Bounds on the spin states of ions of spin 1 and 3/2 joined by a ligand at 150°

The cluster has seven orbitals and nine electrons, with model parameters in eV:
- ion A: orbitals d₁ and d₂ at ε = −2.8; U = 4, J = 0.6
- ligand L: orbitals x and y at ε = −8; U = 4, J = 0.8
- ion B: orbitals d₁, d₂ and d₃ at ε = −5.6; U = 4, J = 0.6
Each atom has Σ εᵢnᵢ + U Σ nᵢ↑nᵢ↓, plus Kanamori's (U − 5J/2)nᵢnⱼ − 2J Sᵢ·Sⱼ + J(c†ᵢ↑c†ᵢ↓cⱼ↓cⱼ↑ + h.c.) for each pair of its orbitals. The hopping −t Σσ (c†ᵢσ cⱼσ + h.c.) has t = 1.45 for A(d₁)–L(x); t = −1.45 for B(d₁)–L(x); t = 0.39 for A(d₁)–L(y) and B(d₁)–L(y).

E(S) is this finite model's lowest energy with total spin S, measured from −29.6 eV, the rounded minimum without hopping. Which spin is lowest, and how much of the Hilbert space does a proof need?

Bounds are rounded outwards (lower ones down, upper ones up, after a tiny safety margin that can shift even round values). Unless stated otherwise, differences and percentages come from the printed numbers.

Write n(s) for an atom with n electrons and spin s. The atomic multiplets used below are
- A: 1(1/2) at −2.8; 2(1) at −3.4; 2(0) at −2.2; 3(1/2) at 0.6
- L: 2(1) at −14.4; 2(0) at −12.8 and −11.2; 3(1/2) at −16; 4(0) at −16
- B: 2(1) at −9; 3(3/2) at −10.2; 3(1/2) at −8.4; 4(1) at −6.2; 4(0) at −5

Sort the states of spin S into classes by the multiplet on each atom. If a state's parts have lengths xₖ, then ⟨H⟩ ≥ Σ fₖxₖ² − 2Σ τₖₗxₖxₗ, where fₖ is class k's atomic energy and τₖₗ, for l < k, is the norm of the hopping between two classes. So this comparison matrix's lowest eigenvalue bounds E(S) from below. H also conserves the parity of the electron count in each of {A(d₁), L(x), L(y), B(d₁)}, A(d₂), B(d₂) and B(d₃), so each parity sector can have its own matrix, and E(S) is at least the least of their bounds. Numerically a lowest state lies in (even, odd, odd, odd) for S = 1/2, 3/2 and 5/2. There the matrix has 19 classes for S = 1/2, 14 classes for S = 3/2 and four classes for S = 5/2, of which the table lists the main ones.

class | A L B | f | τ to earlier rows, S = 1/2 | τ to earlier rows, S = 3/2 | τ to earlier rows, S = 5/2 | x² at the bound, S = 1/2 | true weight
1 | 2(1) 4(0) 3(3/2) | 0 | – | – | – | 0.528 | 0.771
2 | 2(0) 4(0) 3(3/2) | 1.2 | no such state | – | no such state | – | –
3 | 2(1) 4(0) 3(1/2) | 1.8 | – | – | no such state | 0.100 | 0.0005
4 | 2(0) 4(0) 3(1/2) | 3 | – | no such state | no such state | 0.010 | 0.0005
5 | 2(1) 3(1/2) 4(1) | 4 | 1.50 to 1, 1.50 to 3 | 1.50 to 1, 1.50 to 3 | 1.50 to 1 | 0.164 | 0.102
6 | 3(1/2) 3(1/2) 3(3/2) | 4 | 1.50 to 1 | 1.50 to 1, 1.50 to 2 | 1.50 to 1 | 0.084 | 0.099
7 | 1(1/2) 4(0) 4(1) | 4.6 | 1.84 to 5 | 1.84 to 5 | no such state | 0.019 | 0.009
8 | 2(0) 3(1/2) 4(1) | 5.2 | 1.50 to 4, 1.06 to 7 | 1.50 to 2, 1.06 to 7 | no such state | 0.007 | 0.001
9 | 2(1) 3(1/2) 4(0) | 5.2 | 1.50 to 3 | 1.50 to 3 | no such state | 0.009 | <10⁻⁵
10 | 3(1/2) 4(0) 2(1) | 5.2 | 1.73 to 6 | 1.73 to 6 | no such state | 0.012 | 0.007
11 | 3(1/2) 3(1/2) 3(1/2) | 5.8 | 1.50 to 3, 1.50 to 4, 1.23 to 10 | 1.50 to 3, 1.23 to 10 | no such state | 0.033 | 0.001
12 | 3(1/2) 2(1) 4(1) | 9.6 | 1.50 to 5, 0.867 to 6, 1.30 to 8, 1.50 to 11 | 1.50 to 5, 1.50 to 6, 1.30 to 8, 1.23 to 11 | 1.50 to 5, 1.50 to 6 | 0.013 | 0.0005
13 | 3(1/2) 2(0) 4(1) | 11.2 | 1.30 to 5, 1.23 to 6, 0.751 to 8, 0.867 to 11 | 1.30 to 5, 1.23 to 6, 0.751 to 8, 0.867 to 11 | no such state | 0.008 | 0.005
14 | 3(1/2) 2(0) 4(1) | 12.8 | 1.30 to 5, 1.23 to 6, 0.751 to 8, 0.867 to 11 | 1.30 to 5, 1.23 to 6, 0.751 to 8, 0.867 to 11 | no such state | 0.006 | 0.003
the rest | … | … | … | … | … | 0.007 | <0.0001

With their entries unrounded, the whole matrices' lowest eigenvalues are at least −1.439, −1.573 and −0.989. Next, keep all states below a cut in f. Alone they give an upper bound. Keeping their coupling to the rest, whose own block is replaced by floors from its comparison matrix, gives a lower bound. For S = 1/2 the cuts keep 1, 6, 133, 227 and 402 of 490 states. The last row is a verified diagonalization, and the others took 1.7 s in all.

method | E(1/2) | E(3/2) | E(5/2)
classes by charge alone | ≥ −2.119 | ≥ −2.113 | ≥ −1.021
classes by multiplet | ≥ −2.055 | ≥ −2.050 | ≥ −1.021
classes by multiplet and parity | ≥ −1.439 | ≥ −1.573 | ≥ −0.989
cut at 1 eV | [−1.439, 0.001] | [−1.573, 0.001] | [−0.989, 0.001]
cut at 3 eV | [−1.439, 0.001] | [−1.573, 0.001] | [−0.989, 0.001]
cut at 6 eV | [−1.081, −0.986] | [−1.034, −0.962] | [−0.936, −0.917]
cut at 10 eV | [−1.081, −0.991] | [−1.034, −0.971] | [−0.936, −0.935]
cut at 16 eV | [−1.081, −1.080] | [−1.034, −1.033] | [−0.936, −0.935]
all states | [−1.0806, −1.0805] | [−1.0339, −1.0338] | [−0.9355, −0.9354]

For S = 1/2 the multiplet bound in the sector shown misses the last row's upper end by 0.3585 eV, or 33% of |E(1/2)|, which measures the gain from hopping. Making the true state's couplings between classes all negative accounts for 0.2% of the unrounded slack; that part is interference around loops of classes. The ground state is a doublet, and the quartet is 46.6 to 46.8 meV higher. Given its upper bound, the rows down to the cut at 6 eV already exclude the other spins shown. Comparing the bounds by multiplet and parity with each other would wrongly favour S = 3/2. Successive intervals from S = 1/2 are in the ratio 1 : 2.11, where a Heisenberg coupling gives 1 : 5/3 and pure double exchange gives equal ones.

With every hopping scaled, the bound by multiplet and parity and a numerical eigenvector give these brackets.

factor | E(1/2) | E(3/2) | E(5/2) | width/|E(1/2)|
0.25 | [−0.0716, −0.0702] | [−0.0728, −0.0699] | [−0.06975, −0.06938] | 2.0%
0.5 | [−0.301, −0.278] | [−0.320, −0.274] | [−0.2712, −0.2660] | 8.3%
1.5 | [−3.582, −2.317] | [−3.623, −2.213] | [−1.986, −1.821] | 55%
2 | [−6.304, −3.862] | [−5.994, −3.750] | [−3.147, −2.823] | 63%